Charge transfer with three strictly correlated electrons on 5 sites of a square lattice

A finite lattice model has three electrons, at most two per site. The sites are A (0,0), B (1,0), C (4,0), D (5,0), E (5,1):

  A B     C D
            E

The gate-screened pair energy 120(1/r − 1/√(r² + 4)) is rounded to w = 66, 36, 7, 3, 3, 2, 2 at squared distances r² = 1, 2, 9, 16, 17, 25, 26. A pair on one site has w = 100. For 0 ≤ x ≤ 0.9 the mean occupations are ρ = A x, B 0.05 + x, C 0.55, D 0.9 − x, E 1.5 − x. A plan is a mixture of configurations (lists of occupied sites) with these means, and V(x) is the least mean repulsion of any plan.

The pair energies are
    A   B   C   D   E
A 100  66   3   2   2
B     100   7   3   3
C         100  66  36
D             100  66
E                 100

Lower bounds. For a potential u on the sites, let c be the least of repulsion minus summed u over the 30 configurations. Averaging over a plan gives V(x) ≥ c + Σ u_i ρ_i(x), a line of slope u_A + u_B − u_D − u_E. Each u below is optimal at the stated x, and a configuration that attains c is in brackets.
1. At x = 0, u = (0, 2, 98, 158, 162) has c = 70 − 320 = −250 (ADE) and Σuρ = 439.2 − 318x, so V ≥ 189.2 − 318x.
2. At x = 0.9, u = (30, 35, 5, 0, 0) has c = 76 − 70 = 6 (ABC) and Σuρ = 4.5 + 65x, so V ≥ 10.5 + 65x.
3. Lines 1 and 2 cross at x ≈ 0.47, where u = (0, 5, 71, 97, 131) has c = 41 − 202 = −161 (ACE) and Σuρ = 323.1 − 223x, so V ≥ 162.1 − 223x.
4. Lines 1 and 3 cross at x ≈ 0.29, where u = (0, 2, 98, 127, 131) has c = 41 − 229 = −188 (ACE) and Σuρ = 364.8 − 256x, so V ≥ 176.8 − 256x.
5. Lines 2 and 3 cross at x ≈ 0.53, where u = (25, 30, 0, 26, 26) has c = 71 − 81 = −10 (ABD) and Σuρ = 63.9 + 3x, so V ≥ 53.9 + 3x.
6. Lines 3 and 4 cross at x ≈ 0.45, where u = (0, 5, 101, 127, 131) has c = 41 − 232 = −191 (ACE) and Σuρ = 366.6 − 253x, so V ≥ 175.6 − 253x.
7. Lines 3 and 5 cross at x ≈ 0.48, where u = (25, 30, 0, 26, 60) has c = 71 − 115 = −44 (ABE) and Σuρ = 114.9 − 31x, so V ≥ 70.9 − 31x.

Upper bounds. At both ends, and wherever the highest line changes, a plan attains it:
x = 0: 0.45 CDE + 0.4 DEE + 0.1 CEE + 0.05 BDE costs 0.45·168 + 0.4·232 + 0.1·172 + 0.05·72 = 189.2.
Lines 1 and 4, x = 12.4/62 = 0.2: 0.3 CEE + 0.25 BDE + 0.25 CDE + 0.2 ADE costs 0.3·172 + 0.25·72 + 0.25·168 + 0.2·70 = 125.6.
Lines 4 and 6, x = 1.2/3 = 0.4: 0.45 BDE + 0.4 ACE + 0.1 CEE + 0.05 CDE costs 0.45·72 + 0.4·41 + 0.1·172 + 0.05·168 = 74.4.
Lines 6 and 3, x = 13.5/30 = 0.45: 0.45 ACE + 0.45 BDE + 0.05 BCE + 0.05 CEE costs 0.45·41 + 0.45·72 + 0.05·46 + 0.05·172 = 61.75.
Lines 3 and 7, x = 91.2/192 = 0.475: 0.475 ACE + 0.425 BDE + 0.075 BCE + 0.025 BEE costs 0.475·41 + 0.425·72 + 0.075·46 + 0.025·106 = 56.175.
Lines 7 and 5, x = 17/34 = 0.5: 0.45 ACE + 0.4 BDE + 0.1 BCE + 0.05 ABE costs 0.45·41 + 0.4·72 + 0.1·46 + 0.05·71 = 55.4.
Lines 5 and 2, x = 43.4/62 = 0.7: 0.3 BCE + 0.25 ABE + 0.25 ACE + 0.2 ABD costs 0.3·46 + 0.25·71 + 0.25·41 + 0.2·71 = 56.
x = 0.9: 0.45 ABE + 0.4 ABC + 0.1 BCE + 0.05 ACE costs 0.45·71 + 0.4·76 + 0.1·46 + 0.05·41 = 69.
Mixing neighbouring plans attains it in between, so V is exact throughout. Its greatest sag below its end-to-end chord is 69.59, and relative to that the largest gap was 25% with 2 lines, 15% with 3 or 4 and 1.0% with 5 or 6.

At a kink two potentials are optimal, so their difference stops a combination of counts n from fluctuating:
x | slope | in every optimal plan
0.2 | −318 → −256 | n(DE) = 2
0.4 | −256 → −253 | n(BC) = 1
0.45 | −253 → −223 | n(CD) = 1
0.475 | −223 → −31 | n(AB) = 1
0.5 | −31 → 3 | n(E) = 1
0.7 | 3 → 65 | n(DE) = 1
For any bias b between −223 and −31, V(x) − bx is least at x = 0.475.